Casimir inequalities for a spin-½ Heisenberg strip with three sites, one heptagon and one octagon per cell

Each cell n ∈ ℤ has spins aₙ, bₙ and cₙ of length ½ (ħ = 1), and

H = Σₙ [2 (aₙ·aₙ₊₁ + aₙ·bₙ₊₁ + cₙ·aₙ₊₂) + bₙ·cₙ₊₁].

Bound the ground-state energy per cell, e, in exact rationals by adding angular momenta.

Bounds and percentage ranges are rounded outwards (lower ends down, upper ends up), but a fraction's decimal after ≈ is rounded to the nearest. The gap and percentages come from the printed bounds.

Averaged over n, let x = ⟨aₙ·aₙ₊₁⟩, y = ⟨aₙ·bₙ₊₁ + cₙ·aₙ₊₂⟩/2 and z = ⟨bₙ·cₙ₊₁⟩, so that e = 2x + 4y + z. A block here is two groups of spins, with one coupling inside each and one between them. The pairs in a group of total length A add up to [A(A + 1) − Σs(s + 1)]/2, and groups of lengths A ≥ B have a scalar product in [−B(A + 1), AB]. A block's lowest level, averaged over its images under the lattice's symmetries, is a linear inequality on the means, and a linear program combines these.

Single bonds give x ≥ −3/4, y ≥ −3/4 and z ≥ −3/4, so e ≥ −3/2 − 3 − 3/4 = −21/4 = −5.25.

Blocks of three spins:
- a₂·(a₁ + a₃) ≥ −½×(1 + 1), so x ≥ −1/2 (the last optimum had −3/4).
- a₃·(c₁ + b₄) ≥ −½×(1 + 1), so y ≥ −1/2 (was −3/4).
- b₂·(a₁ + c₃) ≥ −½×(1 + 1), so y + z ≥ −1 (was −3/2).
Then e = 2x + 3y + (y + z) ≥ −1 − 3/2 − 1 = −7/2 = −3.5. An optimal point is x = −1/2, y = −1/2, z = −1/2.

Blocks of four spins:
- a₂·(a₁ + a₃ + b₃) ≥ −½×(3/2 + 1), so 2x + y ≥ −5/4 (was −3/2).
- a₃·(c₁ + a₂ + b₄) ≥ −½×(3/2 + 1), so x + 2y ≥ −5/4 (was −3/2).
Then e = (1/3)(2x + y) + (4/3)(x + 2y) + (y + z) ≥ −5/12 − 5/3 − 1 = −37/12 ≈ −3.0833. An optimal point is x = −5/12, y = −5/12, z = −7/12.

Blocks of five spins:
- a₃·(c₁ + a₂ + a₄ + b₄) ≥ −½×(2 + 1), so x + y ≥ −3/4 (was −5/6).
Then e = (x + y) + (x + 2y) + (y + z) ≥ −3/4 − 5/4 − 1 = −3. An optimal point is x = −1/4, y = −1/2, z = −1/2. Such blocks of six gain nothing in x, y and z alone.

All two-group blocks of up to six among nine consecutive spins (ordered a₁, b₁, c₁, a₂, …), with 16 unknowns, give e ≥ −2.9145 from 14 inequalities, a separate certificate that is not printed.

From above, take products of blocks in which two groups at full length are coupled to their least total spin. The projection theorem gives the moments, and a bond between blocks has their product. Periods of 1, 2 and 3 cells were searched.
- Single spins, repeated every two cells: point a₁, b₁, c₂ up and c₁, a₂, b₂ down. Then x = −1/4, y = −1/4 and z = 1/4, so e ≤ −5/4 = −1.25.
- Pairs, repeated every three cells: couple c₁ with a₃ to a singlet, so that ⟨c₁·a₃⟩ = −3/4; likewise a₂ with b₃; likewise b₂ with c₃; likewise c₂ with a₄; point b₁ up. Then x = 0, y = (3×0 − 3×3/4)/6 = −3/8 and z = (2×0 − 3/4)/3 = −1/4, so e ≤ −7/4 = −1.75.
- Up to five spins, repeated every three cells: couple c₁ + b₄ (spin 1) with a₃ to total spin ½, pointing down, so that, for example, ⟨c₁·a₃⟩ = −1/2, ⟨cᶻ₁⟩ = −1/3 and ⟨aᶻ₃⟩ = 1/6; likewise c₂ + b₅ with a₄, pointing up; likewise c₃ + b₆ with a₅, pointing up. Then x = (1/36 − 2×1/36)/3 = −1/108, y = −1/2 and z = (−2×1/9 + 1/9)/3 = −1/27, so e ≤ −37/18 ≈ −2.0556.

Numerically, locally translation-invariant density matrices on 11 spins certify e ≥ −2.699 (0.9 s for the best cluster tried), and a matrix-product state of bond dimension 32 certifies e ≤ −2.437 (2 s). The gap between the rational bounds −2.9145 (from all two-group blocks) and −37/18 is 0.859, about 35% of |e| ≈ 2.437. By the numerical bounds, the rational lower bound's own error is 25 to 56% of that gap.

The matrix-product state has x = −0.194, y = −0.426 and z = −0.346 (uncertified). Its excess over −3, which includes its own error, is the sum of each inequality's slack times its multiplier:

inequality | slack | multiplier | product
x + y ≥ −3/4 | 0.130 | 1 | 0.130
x + 2y ≥ −5/4 | 0.204 | 1 | 0.204
y + z ≥ −1 | 0.228 | 1 | 0.228

These products, from the rounded means, add up to 0.562.

With coupling J on the z bonds, e = 2x + 4y + Jz. Leaving out the uncoupled pairs, the inequalities above give:

J | optimal x, y, z | e ≥
0 to 2 | −1/4, −1/2, −1/2 | −5/2 − (1/2)J
2 to 8 | −1/2, −1/4, −3/4 | −2 − (3/4)J